Is there a bond in the 8kγ state of an electron and the charges 1 and 1/3?

An electron in ℝ³ has H = −½Δ − 1/r_A − 1/(3r_B) in atomic units, with A and B fixed R apart. In ξ = (r_A+r_B)/R and η = (r_B−r_A)/R, the level that becomes 8k in the united atom, 8kγ, has axial angular momentum m = 4, no node in ξ and 3 nodes in η. With its energy E(R), does W = E + 1/(3R) have a well, or dip under its limit at infinite R?

Bounds are rounded outwards (lower ones down, upper ones up), with the well's depth rounded down and distances after "good to" up. The percentage comes from the printed numbers.

5gγ, 6hγ, 7iγ and 8kγ never cross, so at large R they end at −1/50 (n = 5 on A), −1/72 (n = 6 on A), −1/98 (n = 7 on A) and −1/128 (n = 8 on A), 8kγ with parabolic numbers n₁ = 0, n₂ = 3. There W ≈ −1/128 − 12/R² + 96/R³ (uncertified), which attracts at long range through the n = 8 state's dipole in the field of charge 1/3.

With E = −2p²/R², 2r_Ar_B(H−E) is the sum of X = −∂(ξ²−1)∂ + 16/(ξ²−1) + p²(ξ²−1) − (4/3)Rξ on ξ > 1 and Y = −∂(1−η²)∂ + 16/(1−η²) + p²(1−η²) − (2/3)Rη on |η| < 1. X's lowest eigenvalue α and Y's fourth β grow with p and cancel at the level, so 8kγ lies above a trial energy exactly when α + β > 0 there. On Laguerre and Legendre series, X and Y are diagonal plus a sum of squares. Dropping the squares beyond a cut gives exact floors under α and β, and zeroing the coefficients beyond it gives ceilings.
An uncertified scan of the curve suggests three distances, and their energies the trial value W = −0.00863, where p² = (1/6)R + 0.004315R²:
R = 80, p² ≈ 40.949: α ≥ −84.74 and β ≥ 84.86, so α + β ≥ 0.12.
R = 100, p² ≈ 59.817: α ≤ −99.16 and β ≤ 98.92, so α + β ≤ −0.24.
R = 120, p² ≈ 82.136: α ≥ −113.3 and β ≥ 114.8, so α + β ≥ 1.5.
So W is under −0.00863 at 100 but above it at 80 and 120, and has a minimum between. Shorter cuts at N Laguerre and L Legendre terms show how many that takes:
N | L | W(80) ≥ | W(100) ≤ | W(120) ≥ | well? | time
2 | 5 | −0.015922 | −0.007171 | −0.021970 | undecided | 7 ms
2 | 7 | −0.010438 | −0.008097 | −0.015688 | undecided | 5 ms
2 | 9 | −0.009477 | −0.008500 | −0.010716 | undecided | 5 ms
3 | 11 | −0.008644 | −0.008646 | −0.008956 | undecided | 6 ms
3 | 13 | −0.008638 | −0.008651 | −0.008527 | yes | 6 ms
4 | 15 | −0.008613 | −0.008655 | −0.008503 | yes | 7 ms

Closer triples narrow it. W(92) is at least 7.0×10⁻⁷ under W(90) and 2.4×10⁻⁶ under W(94). W(91.4) is at least 1.7×10⁻⁸ under W(91.2) and 1.5×10⁻⁸ under W(91.6). So a minimum lies within 0.2 of 91.4, where W ≤ −0.00868.

Here are more enclosures along 8kγ. The kinetic energy T, and W's slope, which the virial theorem gives as −(W+T)/R from unrounded values, are uncertified.
R | E | W + 1/128 | T | slope
55 | [−0.01360, −0.01359] | [0.00027, 0.00029] | 0.0123 | −8.6×10⁻⁵
73 | [−0.013042, −0.013041] | [−0.000664, −0.000662] | 0.0104 | −2.6×10⁻⁵
92 | [−0.012304, −0.012303] | [−0.000869, −0.000867] | 0.00864 | 5×10⁻⁷
110 | [−0.011616, −0.011615] | [−0.000774, −0.000772] | 0.00770 | 8.1×10⁻⁶
150 | [−0.010508, −0.010507] | [−0.000474, −0.000472] | 0.00743 | 5.7×10⁻⁶
230 | [−0.009474, −0.009473] | [−0.000213, −0.000211] | 0.00762 | 1.8×10⁻⁶
300 | [−0.009051, −0.009050] | [−0.000128, −0.000126] | 0.00769 | 8.2×10⁻⁷

To cover the gaps between these points, note that the product RE falls as R grows, with slope −T. So a floor under E at R keeps W ≥ −0.0095 inwards as far as (RE + 1/3)/(−0.0095):
E(300) ≥ −0.00906 gives RW ≥ −2.718 + 1/3, good to 252.
E(252) ≥ −0.00932 gives RW ≥ −2.34864 + 1/3, good to 213.
E(213) ≥ −0.00963 gives RW ≥ −2.05119 + 1/3, good to 181.
E(181) ≥ −0.00999 gives RW ≥ −1.80819 + 1/3, good to 156.
E(156) ≥ −0.0104 gives RW ≥ −1.6224 + 1/3, good to 136.
E(136) ≥ −0.0109 gives RW ≥ −1.4824 + 1/3, good to 121.
E(121) ≥ −0.0113 gives RW ≥ −1.3673 + 1/3, good to 109.
E(109) ≥ −0.01166 gives RW ≥ −1.27094 + 1/3, good to 99.
E(99) ≥ −0.01203 gives RW ≥ −1.19097 + 1/3, good to 90.3.
E(90.3) ≥ −0.01238 gives RW ≥ −1.117914 + 1/3, good to 82.6.
In all, 17 steps reach 0, the shortest 7.4 long at R = 82.6. W ≥ −0.00885 takes 41 steps (0.3 s). W ≥ −0.0087 takes 116 steps (0.7 s).

So the least W for R ≤ 300 is in [−0.0087, −0.00868], a gap of 2.3% of the depth 0.000867 that comes next. 8kγ is bound by at least 0.000867 hartree (0.023 eV) against −1/128. Multiplying both charges by t, at R/t, multiplies E by t² and the repulsion by t³, so it stays bound for t < 1 + 0.000867×91.4/(1/3), which is at least 1.23.